A ladder of bounds on the lowest ¹Σ⁺, ³Σ⁺ and ³Π levels of two electrons on three charges 5/4 (line with spacings R and 5R/4, R = 2.5 bohr)

Two electrons move in the continuum around fixed point charges: X(1), X(2) and X(3) lie on a line in that order, with spacings R and 5R/4, where R = 2.5. In atomic units Ĥ = h₁ + h₂ + 1/r₁₂, with h = −∇²/2 − (5/4)/r_X(1) − (5/4)/r_X(2) − (5/4)/r_X(3). Energies omit the Coulomb energy among the centres, (25/16)/2.5 + (25/16)/3.125 + (25/16)/5.625 ≈ 1.403. The point group is C∞v, of whose rotations about the z axis only multiples of 45° are used to sort the states. In each of the sectors ¹Σ⁺ (totally symmetric), ³Σ⁺ and ³Π (transforming like x), the levels are E₀ ≤ E₁ ≤ …, with each multiplet counted once. Enclose E₀.

Bounds are rounded outwards (lower ones and ρ down, upper ones up). Percentage gaps come from the printed numbers.

The simplest bound unites the centres. With the hydrogen-like g_A = −∇²/2 − 3.75/r_A, h = (1/3)g_X(1) + (1/3)g_X(2) + (1/3)g_X(3), so dropping the repulsion and filling each g's shells gives at least −14.0625 for singlets (1s²) and −8.7890625 for triplets (1s 2s). The states of h below −0.449 are counted by the eigenvalues above 1 of its Birman–Schwinger kernel. Expanding that in 1155 Sturmians, with a bound on the rest, shows that eigenvalue number 18 is at most 0.969, so there are only 17: 7×σ + 4×π + δ. Gaussian orbitals |i⟩ approximate those, and 5×σ + 3×π + δ more allow for correlation. Bounds on their residuals prove h ≥ Σ eᵢ|i⟩⟨i| − 0.449(1 − P), where P projects on all 30. These are the main ones used below, with their radius about the centre of charge, their mean inverse distance from each kind of centre (which shows where they sit) and their e:

orbital | √⟨r²⟩ | ⟨1/r_X(1)⟩ | ⟨1/r_X(2)⟩ | ⟨1/r_X(3)⟩ | e
1σ | 1.73 | 0.59 | 1.08 | 0.31 | −1.7274
2σ | 2.84 | 0.70 | 0.44 | 0.70 | −1.4516
3σ | 2.87 | 0.61 | 0.60 | 0.77 | −1.3343
1π | 2.85 | 0.34 | 0.45 | 0.28 | −0.8940
4σ | 3.6 | 0.28 | 0.43 | 0.34 | −0.7445
2π | 3.8 | 0.30 | 0.31 | 0.33 | −0.6933
3π | 5.0 | 0.25 | 0.29 | 0.23 | −0.5202

¹Σ⁺ has 12·13/2 (σ⊗σ) + 7·8/2 (π⊗π) + 2·3/2 (δ⊗δ) = 109 configurations. ³Σ⁺ has 12·11/2 (σ⊗σ) + 7·6/2 (π⊗π) + 2·1/2 (δ⊗δ) = 88 configurations. ³Π has 12·7 (σ⊗π) + 7·2 (π⊗δ) = 98 configurations. Without repulsion a configuration has its bare energy, the sum of its e. A state with an electron outside P is only known to lie above −1.7274 − 0.449 = −2.1764, a ceiling on every bound from these orbitals. Bazley's projection restores part of the repulsion: by Cauchy–Schwarz, 1/r₁₂ is at least the operator that is (Q r₁₂ Q)⁻¹ on a set Q of configurations and 0 elsewhere, so that replacement lowers every level.

Alone in Q, a configuration is lifted by 1/⟨r₁₂⟩, which is less than its true ⟨1/r₁₂⟩, while the others stay at their bare energies. The lowest few are:

sector | configuration | bare | ⟨r₁₂⟩ | bare + 1/⟨r₁₂⟩ | ⟨1/r₁₂⟩
¹Σ⁺ | (1σ)² | −1.7274 − 1.7274 = −3.4548 | 2.024 | −2.96 | 0.680
¹Σ⁺ | 1σ 2σ | −1.7274 − 1.4516 = −3.1790 | 2.630 | −2.80 | 0.522
¹Σ⁺ | 1σ 3σ | −1.7274 − 1.3343 = −3.0617 | 2.955 | −2.72 | 0.558
¹Σ⁺ | (2σ)² | −1.4516 − 1.4516 = −2.9032 | 3.468 | −2.61 | 0.486
³Σ⁺ | 1σ 2σ | −1.7274 − 1.4516 = −3.1790 | 3.526 | −2.90 | 0.329
³Σ⁺ | 1σ 3σ | −1.7274 − 1.3343 = −3.0617 | 3.283 | −2.76 | 0.346
³Σ⁺ | 2σ 3σ | −1.4516 − 1.3343 = −2.7859 | 4.897 | −2.58 | 0.242
³Σ⁺ | 1σ 4σ | −1.7274 − 0.7445 = −2.4719 | 3.746 | −2.20 | 0.312
³Π | 1σ 1π | −1.7274 − 0.8940 = −2.6214 | 3.178 | −2.31 | 0.370
³Π | 1σ 2π | −1.7274 − 0.6933 = −2.4207 | 3.967 | −2.17 | 0.295
³Π | 2σ 1π | −1.4516 − 0.8940 = −2.3456 | 3.795 | −2.08 | 0.308
³Π | 1σ 3π | −1.7274 − 0.5202 = −2.2476 | 4.890 | −2.04 | 0.258

With Q made of all configurations of the lowest orbitals (28 s in all), each sector's first two levels are bounded as follows:

orbitals | size of Q in ¹Σ⁺ | E₀ ≥ | E₁ ≥ | size of Q in ³Σ⁺ | E₀ ≥ | E₁ ≥ | size of Q in ³Π | E₀ ≥ | E₁ ≥
1 | 1 | −3.1790 | −3.0617 | 0 | −3.1790 | −3.0617 | 0 | −2.6214 | −2.4207
2 | 3 | −3.0617 | −2.9589 | 1 | −3.0617 | −2.8954 | 0 | −2.6214 | −2.4207
3 | 6 | −2.9679 | −2.8250 | 3 | −2.8955 | −2.7406 | 0 | −2.6214 | −2.4207
5 | 7 | −2.9656 | −2.8248 | 3 | −2.8955 | −2.7406 | 3 | −2.4207 | −2.3061
8 | 13 | −2.9614 | −2.8189 | 7 | −2.8943 | −2.7380 | 8 | −2.3024 | −2.2476
11 | 31 | −2.9605 | −2.8126 | 22 | −2.8909 | −2.7308 | 14 | −2.3021 | −2.2476
17 | 39 | −2.9596 | −2.8123 | 27 | −2.8908 | −2.7305 | 32 | −2.2978 | ceiling
23 | 63 | −2.9543 | −2.8060 | 47 | −2.8889 | −2.7274 | 55 | −2.2959 | ceiling
30 | 109 | −2.9496 | −2.8022 | 88 | −2.8876 | −2.7196 | 98 | −2.2914 | ceiling

For a normalized ψ of K symmetrized correlated Gaussians, λ = ⟨Ĥ⟩ is an upper bound and r = (Ĥ − λ)ψ is the residual. If λ < ρ ≤ E₁, then (Ĥ − E₀)(Ĥ − ρ) ≥ 0, which gives Temple's E₀ ≥ λ − ‖r‖²/(ρ − λ). Even with half its kinetic energy, h is certified to stay above −2.8. So with T the electrons' kinetic energy and any s > 0, Ĥ + c ≥ (T + s)/2 for c = 5.6 + s/2. Dividing the product by Ĥ + c discounts the residual's short wavelengths, and gives the weighted bound E₀ ≥ λ − μ(ρ + c)/(ρ − λ) for a certified μ ≥ 2⟨r|(T + s)⁻¹|r⟩. Both norms are rounded up far enough to cover the rounding of λ.

¹Σ⁺ has ρ = −2.803, s = 1 and c = 6.1:

K | λ | ‖r‖² | μ | Temple's bound | weighted bound | seconds
4 | −2.837 | 1.26 | 0.107 | −39.9 | −13.213 | 0.1
8 | −2.889 | 1.09 | 0.0835 | −15.6 | −6.091 | 0.3
16 | −2.926 | 0.853 | 0.0304 | −9.87 | −3.741 | 0.4
32 | −2.937 | 0.465 | 0.00677 | −6.41 | −3.104 | 0.7
64 | −2.9402 | 0.221 | 0.000917 | −4.56 | −2.9623 | 2.6
128 | −2.94054 | 0.0837 | 9.37×10⁻⁵ | −3.550 | −2.94279 | 7.2
256 | −2.940579 | 0.0346 | 8.12×10⁻⁶ | −3.193 | −2.940774 | 26

In the last row ρ − λ = 0.137579, so the weighted bound subtracts 8.12×10⁻⁶·3.297/0.137579 ≤ 0.000195.

³Σ⁺ has ρ = −2.72, s = 1 and c = 6.1:

K | λ | ‖r‖² | μ | Temple's bound | weighted bound | seconds
4 | −2.793 | 1.38 | 0.129 | −21.7 | −8.766 | 0.1
8 | −2.846 | 1.14 | 0.0676 | −11.90 | −4.660 | 0.2
16 | −2.875 | 0.780 | 0.0205 | −7.91 | −3.323 | 0.4
32 | −2.8835 | 0.417 | 0.00376 | −5.44 | −2.9613 | 0.8
64 | −2.88503 | 0.180 | 0.000479 | −3.98 | −2.89485 | 2.2
128 | −2.885211 | 0.0760 | 4.18×10⁻⁵ | −3.346 | −2.886067 | 7.0
256 | −2.8852258 | 0.0287 | 4.15×10⁻⁶ | −3.059 | −2.8853107 | 25

In the last row ρ − λ = 0.1652258, so the weighted bound subtracts 4.15×10⁻⁶·3.38/0.1652258 ≤ 0.0000849.

³Π has ρ = −2.177, s = 1 and c = 6.1 (its Gaussians also reach ³Φ, which Bazley's bound puts above −2.1764):

K | λ | ‖r‖² | μ | Temple's bound | weighted bound | seconds
4 | −2.241 | 0.639 | 0.0559 | −12.23 | −5.668 | 0.09
8 | −2.269 | 0.473 | 0.0275 | −7.42 | −3.442 | 0.2
16 | −2.2819 | 0.371 | 0.0116 | −5.82 | −2.7158 | 0.5
32 | −2.2871 | 0.185 | 0.00280 | −3.97 | −2.3869 | 1.1
64 | −2.2882 | 0.102 | 0.000508 | −3.206 | −2.3062 | 2.8
128 | −2.28838 | 0.0442 | 0.000163 | −2.686 | −2.29413 | 8.3
256 | −2.28844 | 0.0283 | 3.21×10⁻⁵ | −2.543 | −2.28958 | 40

In the last row ρ − λ = 0.11144, so the weighted bound subtracts 3.21×10⁻⁵·3.923/0.11144 ≤ 0.00114.

Here are the lower bounds together. In brackets is each one's gap to the best upper bound, relative to the ionization energy (the ion's ground energy, from a separate trial function, less this level's upper bound: −1.727 + 2.940 = 1.213 for ¹Σ⁺, −1.727 + 2.885 = 1.158 for ³Σ⁺, −1.727 + 2.288 = 0.561 for ³Π).

method | ¹Σ⁺ | ³Σ⁺ | ³Π
united centres | −14.063 (917%) | −8.79 (510%) | −8.79 (1159%)
bare | −3.4548 (42%) | −3.1790 (25%) | −2.6214 (59%)
Bazley, one configuration | −3.1790 (20%) | −3.0617 (15%) | −2.4207 (24%)
Bazley, 30 orbitals | −2.9496 (0.74%) | −2.8876 (0.21%) | −2.2914 (0.53%)
Temple | −3.193 (21%) | −3.059 (15%) | −2.543 (45%)
weighted | −2.940774 (0.016%) | −2.8853107 (0.0073%) | −2.28958 (0.20%)
E₀ ∈ | [−2.940774, −2.940579] | [−2.8853107, −2.8852258] | [−2.28958, −2.28844]

³Σ⁺ − ¹Σ⁺ is in [0.0552683, 0.0555482], and the first row whose bound on ³Σ⁺ proves that order is "Bazley, 30 orbitals". ³Π − ¹Σ⁺ is in [0.650999, 0.652334], and the first row whose bound on ³Π proves that order is "bare". Adding at least 1.402 for the centres puts ¹Σ⁺ above −1.539, at least 0.023 above separated centres with one 1s electron on a charge 5/4 and one 1s electron on another charge 5/4 (−25/32 − 25/32 = −1.5625). Adding at least 1.402 for the centres puts ³Σ⁺ above −1.484, at least 0.078 above separated centres with one 1s electron on a charge 5/4 and one 1s electron on another charge 5/4. The lowest triplet is ³Σ⁺, as the same methods give ³Π ≥ −2.28958 and at least −2.1764 in every other sector. The last trial functions have these means, which are not bounds (Σ runs over the electrons, and equivalent centres are averaged):

state | kinetic energy | r₁₂ | 1/r₁₂ | Σ1/r_X(1) | Σ1/r_X(2) | Σ1/r_X(3)
¹Σ⁺ | 1.321 | 3.45 | 0.368 | 1.224 | 1.513 | 0.967
³Σ⁺ | 1.493 | 4.29 | 0.263 | 1.163 | 1.250 | 1.301
³Π | 1.012 | 3.93 | 0.296 | 0.929 | 1.343 | 0.605